Temple's bound with a proved gap for an 11-site piece of the triangular lattice in the Hubbard model

The sites, with one orbital each, lie on a triangular grid:

 1   2   3   4
   5   6       7
 8   9  10  11

The 17 nearest-neighbour bonds are 1–2–3–4, 5–6, 8–9–10–11, 1–5, 2–5, 2–6, 3–6, 4–7, 5–8, 5–9, 6–9, 6–10 and 7–11. The Hamiltonian is H = −t Σ hᵢⱼ + U Σ nᵢ↑nᵢ↓, where hᵢⱼ = Σσ (c†ᵢσ cⱼσ + h.c.) hops along a bond. Here t = 1 and U = 2, so energies are in units of t.

With six electrons and total spin 0, this finite lattice model has 9,075 multiplets, with energies E₀ ≤ E₁ ≤ …. We bound E₀ from both sides, using only products of the Hamiltonian with vectors.

Bounds are rounded outwards: lower ones (including Temple's ρ) down, and upper ones (the mean energies) up. Differences and percentages come from the printed numbers.

Temple's inequality says that a state with mean energy m and variance σ² gives E₀ ≥ m − σ²/(ρ − m), provided that m < ρ ≤ E₁. It follows from ⟨(H − E₀)(H − ρ)⟩ ≥ 0. A Ritz value for E₁ is an upper bound, so it can't serve as ρ. But the repulsion is positive, so no level Eⱼ falls as U grows, and at U = 0 all are known. The one-electron levels are −3.6852, −1.7321, −1.6180, −0.8193, −0.6180, 0.6180, 0.8034, 1.4947, 1.6180, 1.7321 and 2.2064. Listing their occupations from the lowest up, the free singlets begin:

level | occupations | energy
E₀ | 222 | −14.0706
E₁ | 2211 | −13.2719
E₂ | 2121 | −13.1578
E₃ | 22101 | −13.0706
E₄ | 21201 | −12.9565
E₅ | 2202 | −12.4732
E₆ | 2112 | −12.3591
E₇ | 22011 | −12.2719
E₈ | 2022 | −12.2450
E₉–E₁₀ | 21111 | −12.1578
E₁₁ | 22002 | −12.0706
E₁₂ | 20211 | −12.0437
E₁₃ | 21102 | −11.9565
E₁₄ | 20202 | −11.8424
E₁₅ | 221001 | −11.8346
E₁₆ | 212001 | −11.7205
E₁₇ | 2210001 | −11.6492
E₁₈ | 2120001 | −11.5351
E₁₉ | 21021 | −11.3591

The free E₁ gives ρ = −13.272, but at U = 2 the best trial state has m = −12.6941849, which is above it. So start from E₁₉ ≥ −11.360 and raise U in steps, with the start and the steps planned from the numerical low spectrum up to the final U. Eⱼ ≥ x means that at most j levels lie below x, so finding i of them in a window under x leaves at most j − i below the window, there and at all larger U. Residuals verify each value to 10⁻⁴ (0.6 s in all, without the planning).

U | known | eigenvalues found below that | conclusion
0.15 | E₁₉ ≥ −11.360 | −11.3967, −11.5207, −11.5827, −11.6997, −11.7041 | E₁₄ ≥ −11.705
0.3 | E₁₄ ≥ −11.705 | −11.7101, −11.7786, −11.8212, −11.8767, −11.9139, −11.9817, −12.0136, −12.1066, −12.2073 | E₅ ≥ −12.208
0.9 | E₅ ≥ −12.208 | −12.2176 | E₄ ≥ −12.218
1.05 | E₄ ≥ −12.218 | −12.2236, −12.3125 | E₂ ≥ −12.313
1.25 | E₂ ≥ −12.313 | −12.3471 | E₁ ≥ −12.348

So ρ = −12.348 is valid at U = 2, whereas such a chain from E₁₇ or E₁₈ is estimated to end near −12.68 or −12.61. The trial states are Lanczos vectors grown from the free ground singlet, which has Σ⟨nᵢ↑nᵢ↓⟩ = 2×0.0257 + 2×0.1133 + 2×0.1004 + 2×0.0817 + 0.0823 + 0.0538 + 0.0795 = 0.8578, and so m ≈ −14.0706 + 2×0.8578. The tridiagonal matrix begins with −12.36, −5.04, −2.96, −1.26, 0.11 on its diagonal and 1.45, 3.01, 5.11, 5.79 beside it. Lehmann's bound is Temple's for the vector of the same Krylov space that makes it highest. Widths are shares of the 0.339 that m gains in all.

Lanczos steps | m ≥ E₀ | σ² | ρ − m | Temple | width | Lehmann | width
0 | −12.355029 | 2.114 | 0.007029 | −313.2 | 88745% | −313.2 | 88745%
1 | −12.633 | 0.321 | 0.285 | −13.76 | 332% | −13.63 | 294%
2 | −12.670 | 0.1127 | 0.322 | −13.02 | 103% | −12.93 | 77%
3 | −12.684 | 0.0531 | 0.336 | −12.85 | 49% | −12.778 | 28%
4 | −12.6901 | 0.0270 | 0.3421 | −12.770 | 24% | −12.732 | 12%
6 | −12.6934 | 0.00363 | 0.3454 | −12.704 | 3.1% | −12.6996 | 1.8%
8 | −12.69396 | 0.000891 | 0.34596 | −12.6966 | 0.78% | −12.6953 | 0.40%
10 | −12.694131 | 0.0003181 | 0.346131 | −12.69506 | 0.27% | −12.69449 | 0.11%
12 | −12.694176 | 0.000055 | 0.346176 | −12.69434 | 0.048% | −12.694255 | 0.023%
15 | −12.6941849 | 0.0000039 | 0.3461849 | −12.694197 | 0.0036% | −12.694191 | 0.0018%

Taking E₀ ≈ −12.6941849, after two steps the upper bound is off by 0.024 and Temple's by 0.33. The inequality allows the admixed states to sit at ρ, 0.346 above E₀, while their typical excitation energy σ²/(m − E₀) is 0.1127/0.024 ≈ 4.7. The numerical E₁ ≈ −11.919 in place of ρ would narrow Temple's last bracket by a factor of 2.24. Temple's last bound is −12.694197, and Lehmann's best gives −12.694191 ≤ E₀ ≤ −12.6941849. This singlet is nondegenerate, with the next at least 0.3461849 higher.